TM gap above band 3 of a hexagonal photonic crystal of round rods, with plane group p3

Light in the plane of an infinite crystal obeys −∇²E = (2πν)² εE, for the field perpendicular to the plane, where ν is 1 over the vacuum wavelength. The cell is spanned by two unit vectors 120° apart. With centres in fractional coordinates, ε = 4 in discs of radius 0.15 centred at (0.05, 0.4), (0.35, 0.95) and (0.6, 0.65); and ε = 1 elsewhere. Bound max ν₃(k) and min ν₄(k) over the Brillouin zone.

Bounds, including that on |k|, are rounded outwards (lower ones down, upper ones up). So are the percentages that bound gap/midgap, which come from the printed bounds on ν.

Wave vectors are listed in the reciprocal basis, so exp(2πi G·r) is periodic for integers G = (h, j), and |G|² = (4/3)[h² + hj + j²]. The discs fill f = 3×π×0.15²/(√3/2) ≈ 0.2449 of the cell. So ε has mean 1.735 and Fourier coefficients 3 × f F S, where F = 2J₁(x)/x at x = 2π|G| × radius, and S is the mean of exp(−2πi G·r) over the centres. These are the first few, with each entry calculated from unrounded values:

G | G² | x | F | S | coefficient
(1, 0) | 4/3 | 1.09 | 0.859 | −0.149 − 0.177i | −0.094 − 0.112i
(1, 1) | 4 | 1.88 | 0.617 | −0.420 − 0.753i | −0.190 − 0.341i
(2, 0) | 16/3 | 2.18 | 0.514 | 0.270 − 0.196i | 0.102 − 0.074i
(1, 2) | 28/3 | 2.88 | 0.266 | 0.466 + 0.132i | 0.091 + 0.026i
(2, 1) | 28/3 | 2.88 | 0.266 | −0.333 + 0.539i | −0.065 + 0.105i
(3, 0) | 12 | 3.26 | 0.144 | 0.616 − 0.056i | 0.065 − 0.006i
(2, 2) | 16 | 3.77 | 0.013 | −0.333 + 0.392i | −0.003 + 0.004i

Write [g] for a function's matrix in the kept plane waves. Ritz's method, with [ε], gives upper bounds. By Cauchy–Schwarz, multiplication by a positive g is at least the operator that is [1/g]⁻¹ on those waves and 0 on the rest. Apply that to g = c − ε, with a constant c > 4. The omitted waves then decouple and see ε = c. So replacing [ε] by c − [1/g]⁻¹ gives lower bounds, so long as each omitted wave has |k + G|² ≥ cν².

Symmetry and time reversal leave 1/6 of the zone, a triangle with corners Γ = (0, 0), K′ = (2/3, −1/3) and K = (1/3, 1/3). There |k| ≤ 0.667, so c = (least omitted |G| − 0.667)²/1.02², rounded down, serves up to ν = 1.02. Where a coarse search puts the edges:

waves | next G² | c | ν₃ at Γ | ν₄ at M = (1/2, 0) | time
13 | 16/3 | 2.59 | ≤ 0.715, no lower bound | ≤ 0.875, no lower bound | 4 ms
43 | 52/3 | 11.7 | [0.6894, 0.6966] | [0.845, 0.858] | 11 ms
121 | 48 | 37.6 | [0.6950, 0.6962] | [0.8534, 0.8554] | 59 ms
349 | 388/3 | 110 | [0.69580, 0.69604] | [0.85465, 0.85497] | 0.7 s

With 349 waves, the symmetry points and corners have:

k | vacuum ν² | ν₃ | ν₄
Γ | 0, 4/3 (×6) | [0.695, 0.697] | [0.928, 0.929]
M = (1/2, 0) | 1/3 (×2), 1 (×2) | [0.651, 0.652] | [0.854, 0.855]
K′ | 4/9 (×3), 16/9 (×3) | [0.515, 0.516] | [0.955, 0.957]

The quadratic form is convex in k. So on a triangle, the top Ritz value in the centre's three lowest states is greatest at a corner, and bounds ν₃ from above. Five triangles give ν₃ ≤ 0.7399:

corners | its ν there
Γ, (1/3, −1/6), (1/6, 1/6) | 0.7399, 0.6824, 0.6824
(1/6, 1/6), (1/3, −1/6), (1/3, 1/12) | 0.6627, 0.7010, 0.6509
(1/6, 1/6), (1/3, 1/12), K | 0.6447, 0.6541, 0.5248
(1/3, −1/6), (1/2, 0), K | 0.7307, 0.6592, 0.6038
(1/3, −1/6), K′, (1/2, 0) | 0.6481, 0.5273, 0.6903

For ν₄, take the lower-bound form, replace it by its tangent in k at the centre, and add a large penalty, of rank three, on its own three lowest states there. The least eigenvalue is then at most ν₄², and concave in k, so it's least at a corner. Five triangles give ν₄ ≥ 0.8153:

corners | its ν there
Γ, (1/3, −1/6), K | 0.8644, 0.8366, 0.8407
(1/3, −1/6), (1/2, −1/4), (1/2, 0) | 0.9051, 0.9224, 0.8153
(1/3, −1/6), (1/2, 0), K | 0.8172, 0.8440, 0.8844
(1/2, −1/4), (7/12, −1/6), (1/2, 0) | 0.9194, 0.8976, 0.8223
(1/2, −1/4), K′, (7/12, −1/6) | 0.9267, 0.9523, 0.8939

Now bisect the worst cell repeatedly, each half keeping its parent's bound if that is better.

triangles | max ν₃ ≤ | min ν₄ ≥ | gap/midgap ≥ | time
1 + 1 | 0.8054 | 0.7993 | not proved | 0.4 s
5 + 5 | 0.7399 | 0.8153 | 9.6% | 2.6 s
20 + 20 | 0.6963 | 0.8493 | 19.7% | 10 s
80 + 80 | 0.6961 | 0.8546 | 20.4% | 42 s

So 0.6961 < ν < 0.8546 has no TM mode. Conversely ν₃ ≥ 0.6958 at Γ and ν₄ ≤ 0.85497 at M = (1/2, 0), which encloses both edges and limits the ratio to 20.6%. Before rounding, the cutoff's uncertainty in those two levels makes up nearly all of the enclosures' combined width. Those two Ritz states hold 88% and 39% of their electric energy where ε = 4.

TE modes fill this gap: band 3 runs from below 0.582 at K′ to above 0.95 at Γ.

With 151 waves and other sizes:

radius | max ν₃ | min ν₄
0.12 | [0.758, 0.761] | [0.919, 0.922]
0.14 | [0.713, 0.716] | [0.877, 0.880]
0.16 | [0.677, 0.680] | [0.827, 0.830]
0.18 | [0.650, 0.652] | [0.774, 0.777]

Raising ε anywhere lowers every frequency, so 0.761 < ν < 0.774 stays free of TM modes even if each radius errs independently by up to 0.03.